Weighted clusters for the spin-1/2 XXZ model on the J₁–J₂ diamond lattice, J = (1, 1), Δ = 2

Spins 1/2 sit on the infinite J₁–J₂ diamond lattice. Its 3D cell has two sites (A1, A2), and A2(1,0,0) is A2 shifted by (1,0,0) cells. Each cell's 16 bonds form two symmetry classes:
class 1, J₁ = 1: A1–A2, A1–A2(1,0,0), A1–A2(0,1,0), A1–A2(0,0,−1) (first neighbours, making a connected net)
class 2, J₂ = 1: A1–A1(1,0,0), A1–A1(0,1,0), A1–A1(0,0,1), A1–A1(1,−1,0), A1–A1(1,0,1), A1–A1(0,1,1), A2–A2(1,0,0), A2–A2(0,1,0), A2–A2(0,0,1), A2–A2(1,−1,0), A2–A2(1,0,1), A2–A2(0,1,1) (second neighbours, making separate nets)
H = Σ J (SˣᵢSˣⱼ + SʸᵢSʸⱼ + Δ SᶻᵢSᶻⱼ) counts each bond once, with Δ = 2 and ħ = 1. Bound the ground-state energy per site, e.

Bounds are rounded outwards (lower ones down, upper ones up), and a tiny safety margin can shift even round values. Gaps and percentages come from the printed numbers.

Let t₁, t₂ be the means of ⟨SˣSˣ + SʸSʸ⟩ over each class and z₁, z₂ those of ⟨SᶻSᶻ⟩ over each class. Then e = 2t₁ + 6t₂ + 4z₁ + 12z₂. One bond splits by its total Sᶻ, with levels −1, 0, 0.5. Term by term, e ≥ −8 × 1 = −8.0000.

Any state bounds e from above. These repeat a unit along the given cell vectors, perhaps with commuting or disjoint gates on top, so that interval arithmetic can evaluate them on the infinite lattice.
optimized unit | repeated by | e ≤
four unentangled spins | (1,0,0) (1,−1,1) (0,1,1) | −1 + 10⁻⁶
four spins with 32 commuting gates exp(−iθSᶻSᶻ), one a bond, in local axes | (1,0,0) (1,−1,1) (0,1,1) | −1.1362
one 16-site cluster | (2,0,2) (1,−1,−1) (0,2,0) | −1.0756
one 16-site cluster joined by four 4-site gates | (2,0,0) (1,0,2) (1,−2,0) | −1.0987

For Anderson's cluster bound, spread one cell's total couplings, 4 for t₁, 12 for t₂, 8 for z₁ and 24 for z₂, over the matching terms in a cluster, to make an operator W. Averaged over its symmetry copies, ⟨W⟩ = 2e in the ground state, so e ≥ λ/2 for its lowest eigenvalue λ. The weights can be tuned, and other terms added with weights that cancel over equivalent places, since neither changes that average. These are six of 50 clusters tried with tuned weights, each the best trade-off of bound and simplicity in its size range, except V, picked as a weaker contrast:
I, A1 with four of its 16 neighbours: A1, A2, A2(1,0,0), A2(0,1,0), A2(0,0,−1)
II, a triangle with four of its 30 neighbours: A1, A2, A1(0,0,1), A1(−1,0,0), A1(0,−1,0), A1(1,0,1), A1(0,1,1)
III, a triangle with six of its 30 neighbours: A1, A2, A1(0,0,1), A2(0,0,1), A2(0,0,−1), A2(1,0,0), A2(0,1,0), A2(1,0,1), A2(0,1,1)
IV, a triangle with eight of its 30 neighbours and one further site: A1, A2, A1(0,0,1), A2(1,0,0), A2(0,1,0), A2(1,0,1), A2(0,1,1), A2(1,1,1), A2(0,0,1), A2(0,0,−1), A2(1,−1,0), A2(−1,1,0)
V, a class-2 triangle with nine of its 31 neighbours: A1, A1(1,0,0), A1(0,0,−1), A2(1,0,0), A2(0,0,−1), A2(1,0,−1), A2(0,1,0), A2(1,1,0), A2(0,1,−1), A1(1,−1,0), A1(0,−1,−1), A1(1,−1,−1)
VI, a triangle with ten of its 30 neighbours and one further site: A1, A2, A1(0,0,1), A2(1,0,0), A2(0,1,0), A2(1,0,1), A2(0,1,1), A2(1,1,1), A2(0,0,1), A2(0,0,−1), A1(−1,0,0), A1(0,−1,0), A2(1,−1,0), A2(−1,1,0)

The table has certified lower bounds on e, with the number of free weights in brackets. The gap is from a row's best bound to the best trial state's energy, relative to that energy's magnitude, 1.1362.
cluster | sites | bonds by class | equal weights | tuned weights | added pair terms | added four-site terms | gap | seconds
I | 5 | 4+6 | −2.0001 | none free | none free | none free | 76% | <0.1
II | 7 | 4+11 | −1.9945 | −1.7172 (10) | none free | −1.6028 (26) | 41% | 0.3
III | 9 | 8+15 | −2.1598 | −1.6044 (14) | none free | −1.5790 (84) | 39% | 1
IV | 12 | 8+25 | −1.8924 | −1.4942 (20) | −1.4807 (36) | not run | 30% | 5
V | 12 | 12+24 | −2.0947 | −2.0444 (6) | −2.0433 (8) | −2.0124 (127) | 77% | 42
VI | 14 | 12+30 | −1.8354 | −1.4605 (28) | −1.4499 (52) | not run | 28% | 21
On VI, tuned weights close 54% of the gap from −1.8354 and added pair terms 1.5%. The 9 sites of III beat the 12 of V by 0.4334.

Number the sites of III from 1 to 9. Each row's terms share its weight evenly.
for | terms | equal weight | mean in a ground state of that W | tuned weight
t₁ | 1–2, 2–3 | 1 | −0.005 | 1.85
t₁ | 1–5, 3–4 | 1 | −0.026 | 0.71
t₁ | 1–6, 1–7, 3–8, 3–9 | 2 | −0.051 | 1.44
t₂ | 1–3 | 0.8 | −0.458 | 0.08
t₂ | 2–4, 2–5 | 1.6 | −0.273 | 2.69
t₂ | 2–6, 2–7, 2–8, 2–9 | 3.2 | −0.016 | 5.72
t₂ | 4–8, 4–9, 5–6, 5–7 | 3.2 | −0.055 | 2.01
t₂ | 6–7, 8–9 | 1.6 | −0.168 | 1.01
t₂ | 6–8, 7–9 | 1.6 | −0.341 | 0.49
z₁ | 1–2, 2–3 | 2 | −0.002 | 2.71
z₁ | 1–5, 3–4 | 2 | −0.012 | 1.71
z₁ | 1–6, 1–7, 3–8, 3–9 | 4 | −0.033 | 3.58
z₂ | 1–3 | 1.6 | −0.238 | 0.08
z₂ | 2–4, 2–5 | 3.2 | −0.170 | 4.72
z₂ | 2–6, 2–7, 2–8, 2–9 | 6.4 | −0.007 | 10.14
z₂ | 4–8, 4–9, 5–6, 5–7 | 6.4 | −0.024 | 5.76
z₂ | 6–7, 8–9 | 3.2 | −0.126 | 3.1
z₂ | 6–8, 7–9 | 3.2 | −0.206 | 0.2
Equal weights let z₂ be −0.238 on 1–3 but −0.007 on the equivalent 2–6. Tuning gives these two terms the weights 0.080 and 2.5, and both means become −0.063 in a mixture of the tuned W's lowest states. For total Sᶻ = 1/2, 3/2, 5/2, 7/2, 9/2, W's lowest levels are −3.2102, −3.2073, −2.3916, −1.2729, 8.0000. With these rounded weights, interval Cholesky factorization proves W ≥ −3.2103, so e ≥ −1.6052. The table's −1.6044 comes from a separate certificate, with the weights tuned to seven decimals.

The best lower bound is the table's entry for VI with added pair terms, whose certificate isn't printed. So −1.4499 ≤ e ≤ −1.1362, which is 0.1362 to 0.4499 below the unentangled state's −1.
uncertified mean | optimum of cluster VI | best trial state | difference × coefficient in e
t₁ | −0.0445 | −0.0191 | 0.0508
t₂ | −0.0917 | −0.0307 | 0.3660
z₁ | −0.0230 | −0.0011 | 0.0876
z₂ | −0.0599 | −0.0758 | −0.1908
The last column adds up to 0.3136, which differs from cluster VI's gap of 0.3137 owing to rounding.

Retuning cluster IV, without added terms, at other values of Δ gives these bounds, beside its uncertified means:
Δ | e ≥ | t₁ | t₂ | z₁ | z₂
0.5 | −0.9277 | −0.07 | −0.10 | −0.03 | −0.05
1 | −1.1051 | −0.07 | −0.10 | −0.03 | −0.05
1.5 | −1.2951 | −0.07 | −0.10 | −0.03 | −0.05
2.5 | −1.7005 | −0.07 | −0.09 | −0.03 | −0.06
3 | −1.9131 | −0.07 | −0.08 | −0.02 | −0.06
4 | −2.3540 | −0.06 | −0.07 | −0.02 | −0.07
Used as a trial state at another Δ, the original ground state has energy e + (2z₁ + 6z₂)(Δ − 2), which can't be below that row's bound. Since e ≤ −1.1362, Δ = 4 gives 2z₁ + 6z₂ ≥ (−2.3540 + 1.1362)/2 ≥ −0.609 and Δ = 0.5 gives 2z₁ + 6z₂ ≤ (−0.9277 + 1.1362)/(−1.5) ≤ −0.139.